Five pairs in 10 evenly spaced levels, with constant pairing

A grain has 10 twofold levels at ε₁, …, ε₁₀ = 0, 1, …, 9. With b_i† creating a pair in level i and n_i = b_i†b_i = 0 or 1, H = Σ 2ε_i n_i − Σ G_ij b_i†b_j, where G_ij = 0.8 for all i and j. Bound the lowest energy E of 10 electrons that are all paired (252 states).

Bounds are rounded outwards (lower ones down, upper ones up). Gaps come from the printed numbers.

The best single filling of five levels gives E ≤ 20 − 4 = 16. Second-order perturbation theory lowers that by 0.8²/2 + 0.8²/4 + 0.8²/4 + 0.8²/6 + … (25 terms) ≈ 2.066, to 13.934, which the bounds below show to be over E. ⟨H⟩ is linear in the positive matrix P_ij = ⟨b_i†b_j⟩ of trace 5, and a single pair's energies are ≥ −2.70, 1.07, 3.23, 5.32, …, so E ≥ 5·(−2.70) = −13.50. Yang's cap of 5·6/10 = 3 on P's eigenvalues gives E ≥ 3·(−2.70) + 2·1.07 ≥ −5.96.

Projected BCS gives E ≤ 10.887 and diagonalization gives E ≤ 10.834, a gain of 5.166 on the single filling, and gaps are shares of that. Minimizing ⟨H⟩ under more and more conditions that every state obeys (⪰ 0 marks a Gram matrix) gives lower bounds:
(1) P ⪰ 0, ⟨n_i⟩ ≤ 1 and Σ⟨n_i⟩ = 5 (55 moments, 20 ms): E ≥ −9.367, gap 391%. This optimum has |P(1,2)| = 1.00, above √((1 − ⟨n₁⟩)(1 − ⟨n₂⟩)) = √((1 − 1.00)(1 − 1.00)), which (2) forbids.
(2) Holes, ⟨b_i b_j†⟩ ⪰ 0 (55 moments, 30 ms): E ≥ 4.571, gap 121%.
(3) Positive density matrices for all 45 sets of two levels (100 moments, 0.1 s): E ≥ 4.571, no gain to these digits.
(4) ⟨n_i n_j⟩ ⪰ 0 and Σ_j ⟨n_i n_j⟩ = 5⟨n_i⟩ (100 moments, 0.1 s): E ≥ 10.616, gap 4.2%.
(5) The 20 matrices ⟨m b_i†b_j + (1 − m) b_j b_i†⟩ ⪰ 0, with m = n_k or 1 − n_k and i, j ≠ k (100 moments, 0.2 s): E ≥ 10.616, no gain to these digits.
(6) Both halves of (5) separately, with Σ_(k≠i,j) ⟨n_k b_i†b_j⟩ = 4 P_ij for i ≠ j (460 moments, 0.3 s): E ≥ 10.630, gap 3.9%.
At (5), dropping (2) gives 10.551, (3) gives 5.733 and (4) gives 8.682.

Some of the moments at some of these optima (uncertified), beside the trial states':
optimum | (1) | (2) | (4) | projected BCS | diagonalization
⟨n₁⟩ | 1.00 | 0.70 | 0.92 | 0.92 | 0.92
⟨n₂⟩ | 1.00 | 0.55 | 0.89 | 0.89 | 0.89
⟨n₃⟩ | 1.00 | 0.50 | 0.84 | 0.84 | 0.84
⟨n₄⟩ | 0.77 | 0.50 | 0.76 | 0.75 | 0.76
⟨n₅⟩ | 0.43 | 0.50 | 0.62 | 0.61 | 0.61
⟨n₆⟩ | 0.27 | 0.50 | 0.38 | 0.39 | 0.39
⟨n₇⟩ | 0.19 | 0.50 | 0.24 | 0.25 | 0.24
⟨n₈⟩ | 0.14 | 0.50 | 0.16 | 0.16 | 0.16
⟨n₉⟩ | 0.11 | 0.45 | 0.11 | 0.11 | 0.11
⟨n₁₀⟩ | 0.08 | 0.30 | 0.08 | 0.08 | 0.08
P(5,1) | 0.66 | 0.38 | 0.13 | 0.15 | 0.15
P(5,4) | 0.58 | 0.50 | 0.22 | 0.24 | 0.24
P(5,6) | 0.34 | 0.50 | 0.37 | 0.30 | 0.31
P(5,7) | 0.29 | 0.50 | 0.27 | 0.26 | 0.26
P(5,10) | 0.19 | 0.38 | 0.14 | 0.16 | 0.16
P's top eigenvalue | 5.00 | 4.53 | 2.11 | 2.10 | 2.09

In all, E is 10.630 to 10.834, with the lower bound from step (6), whose own certificate isn't printed. Other sectors are bounded by separate runs of step (6) and of the trial states. A single electron added to level 6 blocks it and brings ε = 5, for an energy of 18.051 to 18.186, while 5 pairs have 10.630 to 10.834 and 6 have 20.050 to 20.236. The first minus the mean of the other two, an odd–even difference, is 2.516 to 2.846, so an unpaired electron in this level costs energy.